Four estimates tested against bounds for two electrons on a graph of six sites and eight bonds

The bonds ⟨ij⟩ are 1–2, 1–3, 2–3, 2–4, 3–5, 4–5, 4–6, 5–6. An up and a down electron hop with amplitude −t, and have energy U on the same site and V on bonded sites. On which side of the lowest eigenvalue E₀ do the usual estimates from three moments of a state φ fall?
  (a) t = 1 on 2–3, 4–5, 3 on 2–4, 3–5 and 2 elsewhere; U = −8; V = −2; φ is built from a configuration of lowest energy
  (b) t = 1; U = 12; V = 2; φ is built from a configuration of lowest energy

Bounds are rounded outwards (lower ones down, upper ones up), while estimates and Ritz values are rounded to the nearest. Percentages come from the rounded numbers as printed.

(a) Let ψ depend on the particles' sites, in the order named. No off-diagonal element is positive, so by Perron–Frobenius some ground state is nonnegative and has every symmetry. Up to the site permutations (2 3)(4 5) and (1 6)(2 4)(3 5), and exchanging the electrons, the amplitudes (with their weights) are ψ₁ on [1,1] (2), ψ₂ on [1,2] (8), ψ₃ on [1,4] (8), ψ₄ on [1,6] (2), ψ₅ on [2,2] (4), ψ₆ on [2,3] (4), ψ₇ on [2,4] (4), ψ₈ on [2,5] (4). The weight w counts the configurations that share an amplitude. H is symmetric for the squared norm Σ wψ², and ⟨H⟩ = Σ wψ(Hψ)/Σ wψ². On the amplitudes, H acts as
  (Hψ)₁ = −8ψ₁ − 8ψ₂
  (Hψ)₂ = −2ψ₁ − 3ψ₂ − 3ψ₃ − 2ψ₅ − 2ψ₆
  (Hψ)₃ = −3ψ₂ − ψ₃ − 2ψ₄ − 2ψ₇ − 2ψ₈
  (Hψ)₄ = −8ψ₃
  (Hψ)₅ = −4ψ₂ − 8ψ₅ − 2ψ₆ − 6ψ₇
  (Hψ)₆ = −4ψ₂ − 2ψ₅ − 2ψ₆ − 6ψ₈
  (Hψ)₇ = −4ψ₃ − 6ψ₅ − 2ψ₇ − 2ψ₈
  (Hψ)₈ = −4ψ₃ − 6ψ₆ − 2ψ₇

φ = (1, 0, 0, 0, 0, 0, 0, 0) has Hφ = (−8, −2, 0, 0, 0, 0, 0, 0) and H²φ = (80, 22, 6, 0, 8, 8, 0, 0). Its means of H, H² and H³ are −16/2, 160/2, −1632/2, so its energy is η = −8, with variance σ² = 16 and third central moment κ = 80. In the span of φ and Hφ, the Ritz values are η + y ± √(y² + σ²) with y = κ/(2σ²), here −11/2 ± √(25/4 + 16) ≈ −10.217, −0.783, and φ's squared overlap with the lower state is p = [1 + y/√(y² + σ²)]/2 ≈ 0.765.

For any positive ψ, the lowest level is a weighted average of the entry-by-entry ratios Hψ/ψ, as the overlap of ψ with that nonnegative ground state shows. So the least ratio is a lower bound (Barta), while ⟨H⟩ is an upper bound. ψ = (28, 22, 14, 8, 52, 25, 33, 19) gives Hψ = (−400, −318, −200, −112, −752, −356, −472, −272), with ratios of about −14.29, −14.45, −14.29, −14, −14.46, −14.24, −14.30, −14.32. The least gives E₀ ≥ −188/13 ≥ −14.4616, and ⟨H⟩ = (−22400 − 55968 − 22400 − 1792 − 156416 − 35600 − 62304 − 20672)/(1568 + 3872 + 1568 + 128 + 10816 + 2500 + 4356 + 1444) ≤ −14.3818.

Hence −14.4616 ≤ E₀ ≤ −14.3818, a gap of 1.3% of the trial energy's depth below the best unsymmetrized configuration (at −8). Numerically (uncertified) E₀ ≈ −14.3827, so the lower bound has 99% of the slack.

Set against that enclosure, the estimates from φ (with the Ritz values and p unrounded) are
  Weinstein, η − σ: −12.000, above E₀
  Temple, η − σ²/(β − η) with the upper Ritz value for β: −10.217, above E₀
  Davidson, which multiplies the lower Ritz value's gain on η by 2 − p: −10.738, above E₀
  connected moments, η − σ⁴/κ: −11.200, above E₀
Temple's formula has returned the lower Ritz value, an upper bound: it needs a β that is at most the second level. Weinstein's interval η ± σ always holds some level, but here not the lowest.

(b) Now
  (Hψ)₁ = 12ψ₁ − 4ψ₂
  (Hψ)₂ = −ψ₁ + ψ₂ − ψ₃ − ψ₅ − ψ₆
  (Hψ)₃ = −ψ₂ − ψ₃ − ψ₄ − ψ₇ − ψ₈
  (Hψ)₄ = −4ψ₃
  (Hψ)₅ = −2ψ₂ + 12ψ₅ − 2ψ₆ − 2ψ₇
  (Hψ)₆ = −2ψ₂ − 2ψ₅ + 2ψ₆ − 2ψ₈
  (Hψ)₇ = −2ψ₃ − 2ψ₅ + 2ψ₇ − 2ψ₈
  (Hψ)₈ = −2ψ₃ − 2ψ₆ − 2ψ₇

φ = (0, 0, 1, 0, 0, 0, 0, 0) has Hφ = (0, −1, −1, −4, 0, 0, −2, −2) and H²φ = (4, 0, 10, 4, 6, 6, 2, 6). Its means of H, H² and H³ are −8/8, 80/8, −176/8, so η = −1, with σ² = 9 and κ = 6. The Ritz values are −2/3 ± √(1/9 + 9) ≈ −3.685, 2.352, and p ≈ 0.555.

ψ = (5, 18, 49, 47, 11, 27, 37, 54) gives Hψ = (−12, −74, −205, −196, −32, −112, −154, −226), with ratios of about −2.4, −4.11, −4.18, −4.17, −2.91, −4.15, −4.16, −4.19. The least gives E₀ ≥ −113/27 ≥ −4.1852, and ⟨H⟩ = (−120 − 10656 − 80360 − 18424 − 1408 − 12096 − 22792 − 48816)/(50 + 2592 + 19208 + 4418 + 484 + 2916 + 5476 + 11664) ≤ −4.1589.

Hence −4.1852 ≤ E₀ ≤ −4.1589, a gap of 0.63% of the trial energy's depth below the best unsymmetrized configuration (at 0). Numerically E₀ ≈ −4.1606, so the lower bound has 94% of the slack.

Set against that enclosure, the estimates from φ (with the Ritz values and p unrounded) are
  Weinstein: −4.000, above E₀
  Temple: −3.685, above E₀
  Davidson: −4.879, below E₀
  connected moments: −14.500, below E₀